Cutting planes from counting electrons and coupling spins: 7 electrons in 6 orbitals of NC···Cl···SCH₃ with Cl 2.19 Å from C2 and 2.48 Å from S

The reacting complex NC···Cl···SCH₃, with Cl 2.19 Å from C2 and 2.48 Å from S, in a straight line. Its heavy atoms lie in the xy plane. Bond lengths in Å: C2–N 1.14. We keep 7 electrons in 6 localized ROHF/6-31G* orbitals of the doublet, and freeze the other 48. Filled in the mean field: 1 = σ(Cl–C2), 2 = πz(C2–N), 3 = p(Cl). Half filled: 4 = p(S). Empty: 5 = σ*(C2–Cl–S), 6 = πz*(C2–N).

H = Σ h_pq E_pq + ½ Σ (pq|rs)(E_pq E_rs − δ_qr E_ps), where E_pq = a_p†a_q + b_p†b_q, and a and b annihilate up and down electrons. Our bounds are for this finite model, defined by these rounded integrals, with h_pq = h_qp, (pq|rs) = (qp|rs) = (rs|pq) and all others zero. All energies are in millihartree.
h11 = −2692, h22 = −2157, h33 = −2374, h44 = −1570, h55 = −2217, h66 = −1832, h13 = −5, h14 = 115, h15 = 35, h26 = −207, h34 = 3, h35 = 4, h45 = 375
(11|11) = 497, (11|22) = 314, (11|33) = 368, (11|44) = 216, (11|55) = 439, (11|66) = 350, (22|22) = 540, (22|33) = 183, (22|44) = 142, (22|55) = 281, (22|66) = 532, (33|33) = 532, (33|44) = 230, (33|55) = 381, (33|66) = 197, (44|44) = 393, (44|55) = 257, (44|66) = 151, (55|55) = 429, (55|66) = 311, (66|66) = 557
(12|12) = 14, (13|13) = 16, (14|14) = 37, (15|15) = 128, (16|16) = 27, (24|24) = 3, (25|25) = 9, (26|26) = 153, (34|34) = 5, (35|35) = 17, (45|45) = 66, (46|46) = 5, (56|56) = 19
(11|14) = −57, (11|15) = 24, (11|26) = 87, (11|34) = −1, (11|35) = −1, (11|45) = −97, (22|14) = −65, (22|15) = 89, (22|26) = −37, (22|35) = −1, (22|45) = −79, (33|14) = 16, (33|15) = −107, (33|26) = 34, (33|34) = −2, (33|35) = −1, (33|45) = −43, (44|13) = 1, (44|14) = 38, (44|15) = −9, (44|26) = 22, (44|34) = 1, (44|45) = 69, (55|14) = −28, (55|15) = −6, (55|26) = 71, (55|34) = −1, (55|35) = −1, (55|45) = −66, (66|14) = −74, (66|15) = 103, (66|26) = −22, (66|35) = −1, (66|45) = −89
(12|16) = 18, (12|24) = −6, (12|25) = 10, (12|46) = −8, (12|56) = 15, (13|34) = 5, (13|35) = −15, (14|15) = −52, (14|26) = −22, (14|45) = 38, (15|26) = 35, (15|34) = 1, (15|45) = −24, (16|24) = −8, (16|25) = 14, (16|46) = −12, (16|56) = 22, (24|25) = −5, (24|46) = 3, (24|56) = −6, (25|46) = −6, (25|56) = 12, (26|45) = −24, (34|35) = −5, (34|45) = 1, (46|56) = −10

How far can a lower bound on the energy E of the lowest doublet be raised by linear inequalities that can be derived by hand, with no new matrix conditions? The variational 2-RDM (two-electron reduced density matrix) lower bound, or bootstrap, is a semidefinite program. Its unknowns are the one- and two-body moments (expectation values), and it minimizes ⟨H⟩ under conditions that the true state meets. The moments that it finds, the minimizer, need not be those of any state. They can be taken real, and averaged over spin rotations and the changes of orbitals' signs that leave H unchanged. For an open shell, averaging over rotations makes the program smaller but the bound weaker. We start with the sum rules ⟨N⟩ = 7, ⟨E_pq N⟩ = 7⟨E_pq⟩ and ⟨S²⟩ = ¾, and with ⟨O†O⟩ ≥ 0 for every O that removes two electrons (the P condition), adds two (Q) or moves one (G). At each step we try several further conditions, and keep the cheapest that gains at least nine tenths as much as the best.

For orbital 1, say, α1 = a1†a1, β1 = b1†b1, α1′ = 1 − α1, n1 = E11, m1 = 2 − n1, q1 = n1 − 1, S1 is its spin, and z1, s1 and d1 project on zero, single and double occupation. A configuration lists the number of electrons in each orbital. The upper bound comes from a trial state, here the lowest doublet eigenvector, at −9980.347. Its main configurations, with their weights rounded down, are 222100 90.8%, 202102 2.6%, 022120 2.3%, 122110 2.0%, 022210 0.48%, 122200 0.45%. Numbers are computed in floating point unless they are called proved. Proved bounds are rounded outwards. Unproved energies and gains can be off by 1 in their last digit, as we round them so that they add up. Working uses the printed numbers, an expectation value given without working uses the unrounded moments, and a 0 may be a small number rounded.

Step 1. P, Q and G give −9989.066, which leaves a gap of 8.719. We show a few of the moments, rounded, in units of 10⁻⁴. We mostly pick ones that differ a lot from the trial state's, or that a test below depends on.
moment | meaning | trial state | minimizer
d5 | σ*(C2–Cl–S) doubly occupied | 254 | 441
z2 | πz(C2–N) empty | 289 | 326
m2n6 | holes in πz(C2–N) times electrons in πz*(C2–N) | 1225 | 1442
S2·S4 | spin correlation of πz(C2–N) and p(S) | −4 | 149
S4·S5 | spin correlation of p(S) and σ*(C2–Cl–S) | −131 | −287
S4·S6 | spin correlation of p(S) and πz*(C2–N) | 4 | 79
E54 | an electron from p(S) to σ*(C2–Cl–S) | −434 | −856
Against the trial state, the minimizer changes the terms of H that move no electrons by +18.19. Among the others, it saves most on moving an electron from p(S) to σ*(C2–Cl–S) (−6.36), then an electron from σ(Cl–C2) to σ*(C2–Cl–S) (−5.46), then a pair from σ(Cl–C2) to σ*(C2–Cl–S) (−5.02).

To find the numbered tests, we scan thousands of simple inequalities at the minimizer, and pick a few that it breaks, favouring short ones with a large estimated gain. For contrast, we sometimes add one that it meets.

(1) X = m2 − n6, or 2 less the electrons in πz(C2–N) and πz*(C2–N), takes integer values, so X² ≥ X.
⟨X⟩ = ⟨m2 − n6⟩ = 916 − 728 = 188
⟨X²⟩ = ⟨m2 + n6 + 2 z2 + 2 d6 − 2 m2n6⟩ = 916 + 728 + 2(326) + 2(348) − 2(1442) = 108
⟨½X(X − 1)⟩ = ½(108) − ½(188) = −40, which is impossible. The trial state gives 6.5.

(2) Let T = S2 + S6, the spin of πz(C2–N) and πz*(C2–N), and R = S − T. They must couple to spin ½, so T·S = ½(S² + T² − R²) is 0 if T² = 0, and otherwise has these ranges: T² = ¾, −¼ to ¾; T² = 2, −½ to 1. So T² − T·S ≥ 0.
⟨T·R⟩ = ⟨S1·S2 + S2·S3 + S2·S4 + S2·S5 + S1·S6 + S3·S6 + S4·S6 + S5·S6⟩ = −48 + 23 + 149 + 15 + 30 + 10 + 79 + (−12) = 246
With T·S = T² + T·R, ⟨T² − T·S⟩ = ⟨−T·R⟩ = −246, which is impossible. The trial state gives 76. Mixing in 246/322 ≈ 76% of the trial state would repair it, so alone it can close at most that much of the gap.

(3) The spin of σ*(C2–Cl–S) can't pair fully with p(S) and πz*(C2–N) at once. They have spin j ≤ 1, and its product with a spin ½ is at least −(j + 1)/2. So S5·(S4 + S6) ≥ −s5.
⟨s5 + S4·S5 + S5·S6⟩ = 129 + (−287) + (−12) = −170, which is impossible. The trial state gives 154. So alone it can close at most 170/324 ≈ 52% of the gap.

A condition's cost is its number of Lagrange multipliers: one for an equation or inequality, and r(r + 1)/2 for each spin block with r rows, which makes 2034 for P, Q and G. Its gain is the rise in the bound when we add it and solve again.
condition | cost | gain
(1) alone | 1 | 0.295
(2) alone | 1 | 0.798
(3) alone | 1 | 0.259
(1) for every choice of orbitals | 15 | 0.295
(2) for every choice of orbitals | 15 | 0.911
(3) for every choice of orbitals | 60 | 0.265
We keep (2) for every choice of orbitals, and the gap falls to 7.808.

Step 2.
moment | meaning | trial state | minimizer
m2 | holes in πz(C2–N) | 650 | 897
m2n6 | holes in πz(C2–N) times electrons in πz*(C2–N) | 1225 | 1425
n5n6 | electrons in σ*(C2–Cl–S) times electrons in πz*(C2–N) | 106 | 415
E41² | a pair from σ(Cl–C2) to p(S) | 15 | 92
E51² | a pair from σ(Cl–C2) to σ*(C2–Cl–S) | −2997 | −3357

(4) An orbital that is empty or doubly occupied acts as a spin ½ (Anderson's pseudospin), which adding a pair flips. W = ¼[(n1 − 1)(n4 − 1) + (E14² + E41²)] is a product of the pseudospins of σ(Cl–C2) and p(S). It is ¼ or −¾ if neither is singly occupied, and otherwise 0. So W ≤ ¼(1 − s4).
⟨¼(1 − s4) − W⟩ = ⟨¼ − ¼ q4 − ¼ s4 + ¼ m1q4 − ½ E41²⟩ = 2500 − ¼(205) − ¼(9759) + ¼(102) − ½(92) = −11.5, which is impossible. The trial state gives 40. So alone it can close at most 11.5/51.5 ≈ 22% of the gap.

(5) X = m2 + m3 − n6, or 4 less the electrons in πz(C2–N), p(Cl) and πz*(C2–N), takes integer values, so X² ≥ X.
⟨X⟩ = ⟨m2 + m3 − n6⟩ = 897 + 110 − 722 = 285
⟨X²⟩ = ⟨m2 + m3 + n6 + 2 z2 + 2 z3 + 2 d6 + 2 m2m3 − 2 m2n6 − 2 m3n6⟩ = 897 + 110 + 722 + 2(309) + 2(14) + 2(344) + 2(16) − 2(1425) − 2(64) = 117
⟨½X(X − 1)⟩ = ½(117) − ½(285) = −84, which is impossible. The trial state gives 11.8.

(6) X = α2′ + β2′ − α6 takes integer values, so X(X − 1) ≥ 0.
⟨½X(X − 1)⟩ = ⟨α6 + α2′β2′ − α2′α6 − β2′α6⟩ = 361 + 309 − 358 − 354 = −42, which is impossible. The trial state gives 2.5.

condition | cost | gain
(4) alone | 1 | 0.026
(5) alone | 1 | 0.227
(6) alone | 1 | 0.571
(1) alone | 1 | 0.361
(1) for every choice of orbitals | 15 | 0.361
(5) for every choice of orbitals | 20 | 0.227
(4) for every choice of orbitals | 30 | 0.026
(6) for every choice of orbitals | 30 | 0.578
We keep (6) alone, and the gap falls to 7.237.

Step 3.
moment | meaning | trial state | minimizer
m1n6 | holes in σ(Cl–C2) times electrons in πz*(C2–N) | 123 | 396
m2n6 | holes in πz(C2–N) times electrons in πz*(C2–N) | 1225 | 1409
n5n6 | electrons in σ*(C2–Cl–S) times electrons in πz*(C2–N) | 106 | 406
E51 | an electron from σ(Cl–C2) to σ*(C2–Cl–S) | −126 | −34
E51² | a pair from σ(Cl–C2) to σ*(C2–Cl–S) | −2997 | −3394

(7) Let T = S4 + S5 + S6, the spin of p(S), σ*(C2–Cl–S) and πz*(C2–N), and X = s4 − s5 − s6. If just 4 is singly occupied, X = 1 and a spin is left over, so T² ≥ ¾. Otherwise X ≤ 0. So T² ≥ ¾X.
⟨T² − ¾X⟩ = ⟨(3/2) s5 + (3/2) s6 + 2 S4·S5 + 2 S4·S6 + 2 S5·S6⟩ = (3/2)(205) + (3/2)(28) + 2(−121) + 2(22) + 2(−30) = 91.5, so it holds. The trial state gives 264.

(8) X = α1′ + α2′ + β2′ + β3′ − α6 − β6 takes integer values, so X(X − 1) ≥ 0.
⟨½X(X − 1)⟩ = ⟨α6 + β6 + α1′α2′ + α1′β2′ + α1′β3′ − α1′α6 − α1′β6 + α2′β2′ + α2′β3′ + β2′β3′ − α2′α6 − β2′α6 − α2′β6 − β2′β6 − β3′α6 − β3′β6 + α6β6⟩ = 358 + 358 + 66 + 99 + 22 − 96 − 102 + 347 + 2 + 1 − 355 − 350 − 350 − 355 − 17 − 11 + 344 = −39, which is impossible. The trial state gives 3.

condition | cost | gain
(8) alone | 1 | 0.147
(1) alone | 1 | 0.003
(1) for every choice of orbitals | 15 | 0.003
(7) for every choice of orbitals | 60 | 0.000
The last addition has cut the gain of (1) from 0.361 to 0.003. We keep (8) alone, and the gap falls to 7.090.

Step 4.
moment | meaning | trial state | minimizer
m1n6 | holes in σ(Cl–C2) times electrons in πz*(C2–N) | 123 | 360
m2n5 | holes in πz(C2–N) times electrons in σ*(C2–Cl–S) | 108 | 391
m2n6 | holes in πz(C2–N) times electrons in πz*(C2–N) | 1225 | 1400
n5n6 | electrons in σ*(C2–Cl–S) times electrons in πz*(C2–N) | 106 | 376
E51² | a pair from σ(Cl–C2) to σ*(C2–Cl–S) | −2997 | −3385
Against the trial state, the minimizer changes the terms of H that move no electrons by +10.85. Among the others, it saves most on moving a pair from σ(Cl–C2) to σ*(C2–Cl–S) (−4.97), then an electron from σ(Cl–C2) to σ*(C2–Cl–S) (−4.01), then two electrons from σ(Cl–C2) and πz(C2–N) to σ*(C2–Cl–S) and πz*(C2–N) (−1.85).

(9) X = α1′ + α2′ − β6 takes integer values, so X(X − 1) ≥ 0.
⟨½X(X − 1)⟩ = ⟨β6 + α1′α2′ − α1′β6 − α2′β6⟩ = 358 + 72 − 93 − 348 = −11, which is impossible. The trial state gives 5.5. So alone it can close at most 11/16.5 ≈ 67% of the gap.

condition | cost | gain
(9) alone | 1 | 0.056
(1) alone | 1 | 0.000
(1) for every choice of orbitals | 15 | 0.000
(9) for every choice of orbitals | 60 | 0.079
We keep (9) for every choice of orbitals, and the gap falls to 7.011.

Step 5.
moment | meaning | trial state | minimizer
m1n5 | holes in σ(Cl–C2) times electrons in σ*(C2–Cl–S) | 1338 | 1646
m2n5 | holes in πz(C2–N) times electrons in σ*(C2–Cl–S) | 108 | 417
n5n6 | electrons in σ*(C2–Cl–S) times electrons in πz*(C2–N) | 106 | 402
S1·S5 | spin correlation of σ(Cl–C2) and σ*(C2–Cl–S) | 52 | 28
E51² | a pair from σ(Cl–C2) to σ*(C2–Cl–S) | −2997 | −3379

(10) X = α4 + α5 − α1′ takes integer values, so X(X − 1) ≥ 0.
⟨½X(X − 1)⟩ = ⟨α1′ − α1′α4 − α1′α5 + α4α5⟩ = 486 − 299 − 402 + 204 = −11, which is impossible. The trial state gives 12.1. So alone it can close at most 11/23.1 ≈ 48% of the gap.

A triangle inequality says that the probabilities of an occupation pattern on three spin orbitals and of its opposite have a nonnegative sum.
condition | cost | gain
(10) alone | 1 | 0.063
(1) alone | 1 | 0.000
(1) for every choice of orbitals | 15 | 0.000
(10) for every choice of orbitals | 20 | 0.092
all triangle inequalities | 440 | 0.093
We keep (10) for every choice of orbitals, and the gap falls to 6.919.

Erdahl's T1 condition is ⟨O†O + OO†⟩ ≥ 0 for any sum O of products of three annihilators. The three-body terms cancel. T2 is like T1, but for products of a creator followed by two annihilators. T2′ extends T2 by letting each of its two squares add its own single annihilators, on any of the same orbitals, to O.
These five additions cost 97, and close 21% of the gap. Leaving out each addition in turn would lose 0.040, 0.141, 0.000, 0.054 and 0.092. So (8) could now be dropped. For comparison, P, Q and G would leave 1.974 with all of T1 at a cost of 2695, or 0.171 with all of T2′ at a cost of 30201. On top of all of T2′, our inequalities would add next to nothing.

For the member of the multiplet with Sz = S, which S₊ annihilates, instead of the average over rotations, P, Q and G alone would cost 5772 and leave an energy gap of 3.675.

For the conditions that we kept, the Lagrange multipliers write H as a constant plus terms with nonnegative expectation values (a sum-of-squares certificate, too long to print). Rounding them and the trial state, checking in exact arithmetic and rounding the result outwards proves −9987.266 ≤ E ≤ −9980.347.
Evaluating the certificate in the trial state shows where the remaining gap is, rounded so as to add up: 0.954 in P, 1.157 in Q, 4.313 in G, 0.215 in (2) for every choice of orbitals, 0.027 in (6), 0.051 in (9) for every choice of orbitals and 0.202 in (10) for every choice of orbitals. The other condition has under 0.001.